Bounds on ground-state correlations in the depleted Kondo model on the diamond chain with flux π at n = 1

Spin-½ electrons move on an infinite one-dimensional lattice with sites A, B and C in each cell. Each site i of kind B or C also has a localized spin ½, labelled i′. Each cell's bonds, with the far end's cell offset in brackets, are A–B, A–C, B–A(1), with t = 1; C–A(1), with t = −1. Coordination numbers are 4 for A, and 2 for B and C.

  H = −Σ_bonds t T_ij + Σ_sites J_K S_i·S_i′,

with T_ij = Σ_σ (c†_iσ c_jσ + h.c.), q_i = n_i − 1 and S_i the spin at i. Here J_K = 0 on A; J_K = −4 on B and C. There is n = 1 electron per site, and e is the ground-state energy per site. What can be proved about ⟨S(B0)·S(B0′)⟩ and ⟨q(A0)²⟩ and about other local means, in any ground state averaged over the translations and point symmetries of H? Sites are named by position, so B1 is site B of cell 1.

Bounds and proved ranges are rounded outwards (lower ends down, upper ends up). Percentages and ratios come from the printed numbers.

Averaging also over spin rotations and the particle–hole symmetry changes none of the means bounded here. The state's expectation values (moments) have the given density, and obey four more kinds of constraint. Minimizing and maximizing a mean over all symmetric moments that do so is a semidefinite program, whose dual certifies the range. Symmetries may change signs of c, so within a type a hopping on a bond of opposite t counts with a minus sign.

Positivity: ⟨O†O⟩ ≥ 0 for every O on one bond, and for all linear combinations of the following. Operators are taken from windows: those of radius 0 to 2, counted in bonds, around the sites A0 B0 hold 2, 6 and 9 sites. The largest supplies c_i; {b_i, S_i′ c_i}. That of radius 1 supplies S_i; {n_i, n_i², S_i S_i′}; c_i c_i; c†_i c_j; c_i c_j; q_i c_j; S_i c_j; c†_i c_j c_j; S_i S_j; q_i c_l. Here a pair i, j is a bond; l is two bonds from i; b_iσ = (2n_i,−σ − 1)c_iσ. Adjoints and all spin components are included, and an index may be primed. Positivity is also imposed for all O on the sites A0 B0 C0, A0 B0 A1, B0 A1 B1 and B0 A1 C1. These involve 821 moments and give e ≥ −1.73622.

Energy: a ground state lies below every trial state. Uncorrelated sites, filled at random so as to minimize just the on-site terms, have energy −2/3. A Fermi sea among frozen local spins (a net spin of 0.50 per site) gives e ≤ −1.70770. Matrix-product states of bond dimension 16, 40 and 100 give e ≤ −1.69670, −1.72538 and −1.72864, the last with Sᶻ = 1 per cell. So the moments' energy is held below −1.72864.

Stationarity: ⟨[H, O]⟩ = 0 for every number-conserving O. A search among O of low degree gave 17 independent equations with no new moments, raising the bound to −1.73464.

Stability: the state is a ground state of H − μN for some chemical potential μ, so ⟨O†[H − μN, O]⟩ ≥ 0. This is imposed for linear combinations of one-site operators from the window of radius 1. Particle–hole symmetry allows μ = 0, so they may add or remove particles. For Hermitian O it is the sum rule ⟨[O, [H, O]]⟩ ≥ 0:
  O = q(B0) gives 2⟨T(A0,B0)⟩ ≥ 0;
  O = Sᶻ(B0) gives 0.5⟨T(A0,B0)⟩ + (8/3)⟨S(B0)·S(B0′)⟩ ≥ 0.

The table has the proved ranges as constraints are added, and then as some are weakened again.
constraints | ⟨S(B0)·S(B0′)⟩ | ⟨q(A0)²⟩ | seconds
single bonds and energy | −0.2455 to 0.2350 | 0.056 to 0.884 | <0.1
positivity and energy | 0.1574 to 0.1827 | 0.415 to 0.553 | 5
+ stationarity | 0.1624 to 0.1692 | 0.460 to 0.514 | 6
+ stability | 0.1625 to 0.1692 | 0.460 to 0.514 | 6
all four, with the mean-field ceiling −1.70770 | 0.1547 to 0.1701 | 0.448 to 0.529 | 6
no energy ceiling | 0.1325 to 0.1701 | 0.400 to 0.578 | 6
no energy ceiling and no stability | −0.6565 to 0.2500 | 0.000 to 1.000 | 4
For ⟨S(B0)·S(B0′)⟩, stationarity narrows the range by 73%, and stability then narrows it by 1.5%. With no ceiling it is 5.6 times as wide, and there stability cuts 96% of the range. For ⟨q(A0)²⟩, stationarity narrows the range by 61%. With no ceiling it is 3.3 times as wide, and there stability cuts 82% of the range.

With all constraints, and P_ij = c†_i↑ c†_i↓ c_j↓ c_j↑ + h.c., the proved ranges are these, beside uncertified values.
mean | bonds apart | proved range | best trial state | mean field
⟨q(A0)²⟩ | 0 | 0.460 to 0.514 | 0.472 | 0.471
⟨q(B0)²⟩ | 0 | 0.281 to 0.321 | 0.301 | 0.307
⟨T(A0,B0)⟩ | 1 | 0.958 to 0.972 | 0.964 | 0.970
⟨S(B0)·S(B0′)⟩ | 0 | 0.1625 to 0.1692 | 0.1661 | 0.1553
⟨S(A0)·S(B0)⟩ | 1 | −0.136 to −0.076 | −0.123 | −0.126
⟨S(B0′)·S(C0′)⟩ | 2 | −0.589 to 0.248 | 0.243 | 0.250
⟨S(B0)·S(C0)⟩ | 2 | −0.231 to 0.120 | 0.093 | 0.096
⟨S(A0)·S(A1)⟩ | 2 | −0.053 to 0.072 | 0.013 | 0.015
⟨S(B0)·S(C1)⟩ | 2 | −0.222 to 0.145 | 0.098 | 0.101
⟨S(B0′)·S(C1′)⟩ | 2 | −0.468 to 0.250 | 0.245 | 0.250
⟨q(A0) q(B0)⟩ | 1 | −0.132 to −0.097 | −0.114 | −0.118
⟨q(B0) q(C1)⟩ | 2 | −0.092 to 0.058 | −0.017 | −0.018
⟨q(A0) q(A1)⟩ | 2 | −0.084 to 0.046 | −0.005 | 0.000
⟨P(A0,B0)⟩ | 1 | 0.096 to 0.130 | 0.114 | 0.118

The sign of the spin correlation is antiferromagnetic for ⟨S(A0)·S(B0)⟩, and ferromagnetic for ⟨S(B0)·S(B0′)⟩, and left open for ⟨S(B0′)·S(C0′)⟩, ⟨S(B0)·S(C0)⟩, ⟨S(A0)·S(A1)⟩, ⟨S(B0)·S(C1)⟩ and ⟨S(B0′)·S(C1′)⟩. The ranges prove, for instance, ⟨q(A0)²⟩ > ⟨q(B0)²⟩. They exclude the mean-field value of ⟨S(B0)·S(B0′)⟩ and ⟨S(B0′)·S(C0′)⟩. The energy itself is known to 0.56% of the 1.06197 gained over the uncorrelated sites: −1.73464 ≤ e ≤ −1.72864.